Two-photon Rabi model: lowest level of a sector

A doublet (σz = ±1, σ₊ = σ₋† = |↑⟩⟨↓|) couples to an untruncated oscillator a. In units of a's quantum,
H = a†a + 0.1σz + 0.3(a² + a†²)(σ₊ + σ₋).
Enclose the lowest energy E among the states that H connects to |1,↓⟩ (one quantum).

Bounds are rounded outwards (lower ones down, upper ones up). Gaps, misses and percentage errors come from the printed numbers.

a²σ₊ annihilates |1,↓⟩, and a†²σ₊ and a†²σ₋ alternately generate |1,↓⟩, |3,↑⟩, |5,↓⟩, |7,↑⟩, |9,↓⟩, …. In this chain d(n) = ⟨n|H|n⟩ and β(n) = ⟨n−1|H|n⟩², counting sites from 0.
|4j+1,↓⟩: d(2j) = (4j+1) − 0.1 = 4j + 0.9, β(2j) = 0.09(4j+1)(4j).
|4j+3,↑⟩: d(2j+1) = (4j+3) + 0.1 = 4j + 3.1, β(2j+1) = 0.09(4j+3)(4j+2).
Thus d = 0.9, 3.1, 4.9, 7.1, 8.9, 11.1, 12.9, 15.1, … and β = 0, 0.54, 1.8, 3.78, 6.48, 9.9, 14.04, 18.9, ….

For any weight q > 0, a link can lower the energy by at most qψ(n)² + (β/q)ψ(n−1)², by a completed square. So H ≥ diag R, with R(n) = d(n) − q(n) − β(n+1)/q(n+1) and q(0) = 0. The weights q(2j) = 0.625(4j+1) and q(2j+1) = 0.625(4j+3) give, for n ≥ 1,
R(2j) = 4j + 0.9 − 0.625(4j+1) − 0.144(4j+2) = 0.924j − 0.013,
R(2j+1) = 4j + 3.1 − 0.625(4j+3) − 0.144(4j+4) = 0.924j + 0.649.
So R = 0.612, 0.649, 0.911, 1.573, 1.835, … and E ≥ R(0) = 0.612.

Now keep sites 0 to 4 exact. For the tail, q(2j) = 0.75(4j+1) and q(2j+1) = 0.75(4j+3) give, for n ≥ 1,
R(2j) = 4j + 0.9 − 0.75(4j+1) − 0.12(4j+2) = 0.52j − 0.09,
R(2j+1) = 4j + 3.1 − 0.75(4j+3) − 0.12(4j+4) = 0.52j + 0.37.
Beyond site 4, R(n) ≥ R(5) = 1.41 ≥ x = 0.6261, so there the pivots of H − x, eliminated inwards by p(n) = d(n) − x − β(n+1)/p(n+1), are at least q(n). From q(5) = 8.25, rounding down:
p(4): 8.2739 − 9.9/8.25 → 7.0739
p(3): 6.4739 − 6.48/7.0739 → 5.5578
p(2): 4.2739 − 3.78/5.5578 → 3.5937
p(1): 2.4739 − 1.8/3.5937 → 1.973
p(0): 0.2739 − 0.54/1.973 → 0.0002
All are positive, so E ≥ 0.6261. The state ψ = (200, −74, 28, −9, 3) has Σψ² = 46350 and Σdψ² = 36000 + 16975.6 + 3841.6 + 575.1 + 80.1 = 57472.4, and the links subtract 2(14800√0.54 + 2072√1.8 + 252√3.78 + 27√6.48) ≥ 28428.5, so ⟨H⟩ ≤ (57472.4 − 28428.5)/46350 ≤ 0.6267.

The coupling lowers the level by S = d(0) − E ≈ 0.274. Each row is a separate certificate, whose pivots keep more digits than the worked ones.
last site kept | lower (pivots) | upper (chain cut there) | gap/S | time
1 | 0.43 (tail) | 0.68 | 0.91 | 3 ms
2 | 0.6256 | 0.6356 | 0.036 | 3 ms
3 | 0.6261 | 0.6279 | 0.0066 | 4 ms
5 | 0.626307 | 0.626346 | 1.4e-4 | 4 ms
6 | 0.6263113 | 0.6263168 | 2.0e-5 | 4 ms
8 | 0.626312107 | 0.626312202 | 3.5e-7 | 4 ms
(tail): set by the least R further out.

The bound 0.612 misses by 5.2% of S, of which 82% is ⟨R⟩ − R(0) and 18% the dropped squares. Uncertified, ⟨a†a⟩ ≈ 1.32 and ⟨σz⟩ ≈ −0.757.

Second-order perturbation theory about site 0 gives 0.9 − 0.54/2.2 ≈ 0.6545, which is too high by 10% of S. Fourth order adds (0.54/2.2²)(0.54/2.2 − 1.8/4) ≈ −0.0228, and the sum, 0.6317, is too high by 2.0% of S. Without the odd links (rotating-wave approximation) the lowest level is the unpaired |1,↓⟩, at 0.9, which is too high by 100% of S.

With the couplings scaled by λ, new round weights, and the miss and S taken from each row's upper bound:
λ | bound from the least R | E | its miss/S
0.25 | 0.88200 | [0.88456, 0.88457] | 17%
0.5 | 0.82800 | [0.83714, 0.83715] | 15%
1.5 | −0.030 | [0.121, 0.122] | 20%